19 particles with the Gaussian core exp(−2r²) in a periodic 2D cell

19 identical classical particles lie in a periodic cell of area 19, which is a 1 : √2 rectangle. They and their images interact by v(r) = exp(−2r²). Enclose e₀, the least value of the energy per particle e.

Bounds, including those on the frustration, are rounded outwards (lower ones down, upper ones up). Gaps come from the printed bounds.

The edges are 3.665, 5.184, and the wave exp(2πik·x) with indices (n₁ n₂) has k² = q/26.87, where q = 2n₁² + n₂². Take Ewald's split v = s + w with w = v and s = 0, as this Gaussian is wide, and let a hat denote the Fourier transform. Then e = b + ½ Σ s(r) + ½ Σ m ŵ(k). The first sum is over a particle's partners and images, averaged over particles, and the second over k ≠ 0, with m = |Σ exp(2πik·x)|²/361. The constant is b = [ŵ(0) − w(0)]/2 = 0.285398. Both sums are nonnegative, so e₀ ≥ 0.2853.

A Bravais lattice fits if its reciprocal basis has integer indices with determinant ±19. The best found are:
basis | q | first three r (partners) | ½ Σ m ŵ | e, at most
(1 5) (4 1) | 27, 33 | 1.002 (2), 1.108 (2), 1.125 (2) | 0.01775 | 0.30315
(3 2) (2 −5) | 22, 33 | 0.905 (2), 1.108 (2), 1.378 (2) | 0.0315 | 0.3169
(3 −1) (1 6) | 19, 38 | 0.841 (2), 1.189 (2), 1.456 (4) | 0.0495 | 0.3349
(1 4) (4 −3) | 18, 41 | 0.818 (2), 1.235 (2), 1.378 (2) | 0.0586 | 0.3440
None of 304 numerical descents beats the first.

Following Delsarte and Yudin, move a function g(x) = Σ g_k cos(2πk·x)/19 from the first sum to the second. Both stay nonnegative if g lies below s summed over images and g_k ≥ −ŵ(k), and the bound rises by [g₀ − g(0)]/2. Linear programs find g, and Taylor bounds on boxes prove the inequality. Gaps are relative to the 0.0178 between b and the upper bound. Unused waves have g_k = 0, so their ½ Σ m ŵ is dropped, which is listed for the best trial on the same scale. The relaxed (dual) optimum can give an unused wave an impossible m ≤ −0.002, and the first with k² < 5.5 is named.
q up to | waves | lower bound | gap | dropped | violated | seconds
9 | 22 | no gain | – | 100% | m(5 3) = −0.0067 | 0.04
18 | 42 | no gain | – | 100% | m(3 5) = −0.031 | 0.05
27 | 64 | 0.2905 | 71% | 38% | m(1 6) = −0.021 | 0.2
59 | 136 | 0.30221 | 5.3% | under 0.1% | m(1 8) = −0.15 | 0.3
89 | 202 | 0.30244 | 4.0% | under 0.1% | m(7 0) = −0.16 | 1.1
134 | 302 | 0.30245 | 3.9% | under 0.1% | m(6 8) = −0.12 | 0.7
So 0.30245 ≤ e₀ ≤ 0.30315.

Some waves of the best certificate, with m averaged over those related by symmetry (uncertified; 0 means zero within the solvers' tolerance):
indices | number | q | k | ŵ | ŵ + g_k | m, relaxed | m, trial
(0 1) | 2 | 1 | 0.193 | 1.31 | 1.14 | 0 | 0
(1 0) | 2 | 2 | 0.273 | 1.09 | 0.938 | 0 | 0
(1 1) | 4 | 3 | 0.334 | 0.905 | 0.767 | 0 | 0
(2 3) | 4 | 17 | 0.795 | 0.0692 | 0.0293 | 0 | 0
(1 4) | 4 | 18 | 0.818 | 0.0576 | 0.0223 | 0 | 0
(3 0) | 2 | 18 | 0.818 | 0.0576 | 0.0199 | 0 | 0
(3 1) | 4 | 19 | 0.841 | 0.0479 | 0.0149 | 0 | 0
(3 2) | 4 | 22 | 0.905 | 0.0276 | 0.00500 | 0 | 0
(2 4) | 4 | 24 | 0.945 | 0.0191 | 0.00079 | 0 | 0
(0 5) | 2 | 25 | 0.965 | 0.0159 | 0.0012 | 0 | 0
(1 5) | 4 | 27 | 1.002 | 0.0110 | 0 | 0.21 | 0.50
(3 3) | 4 | 27 | 1.002 | 0.0110 | 0 | 0.20 | 0
(4 0) | 2 | 32 | 1.091 | 0.00440 | 0 | 0.57 | 0
(2 5) | 4 | 33 | 1.108 | 0.00366 | 0 | 0.50 | 0
(4 1) | 4 | 33 | 1.108 | 0.00366 | 0 | 0.087 | 0.50
(3 4) | 4 | 34 | 1.125 | 0.00305 | 0 | 0.13 | 0.50
(0 6) | 2 | 36 | 1.157 | 0.00211 | 0 | 0.098 | 0
(4 2) | 4 | 36 | 1.157 | 0.00211 | 0 | 0.075 | 0
(1 6) | 4 | 38 | 1.189 | 0.00146 | 0.0013 | 0 | 0
(4 3) | 4 | 41 | 1.235 | 0.000843 | 0.00046 | 0 | 0
Over all waves, and from unrounded values, the trial's ½ Σ (ŵ + g_k) m is under 1% of the gap, and its pairs' s − g is the rest.

The infinite triangular crystal has e = 0.30119. This cell provably frustrates it, by between 0.0012 and 0.0020 per particle.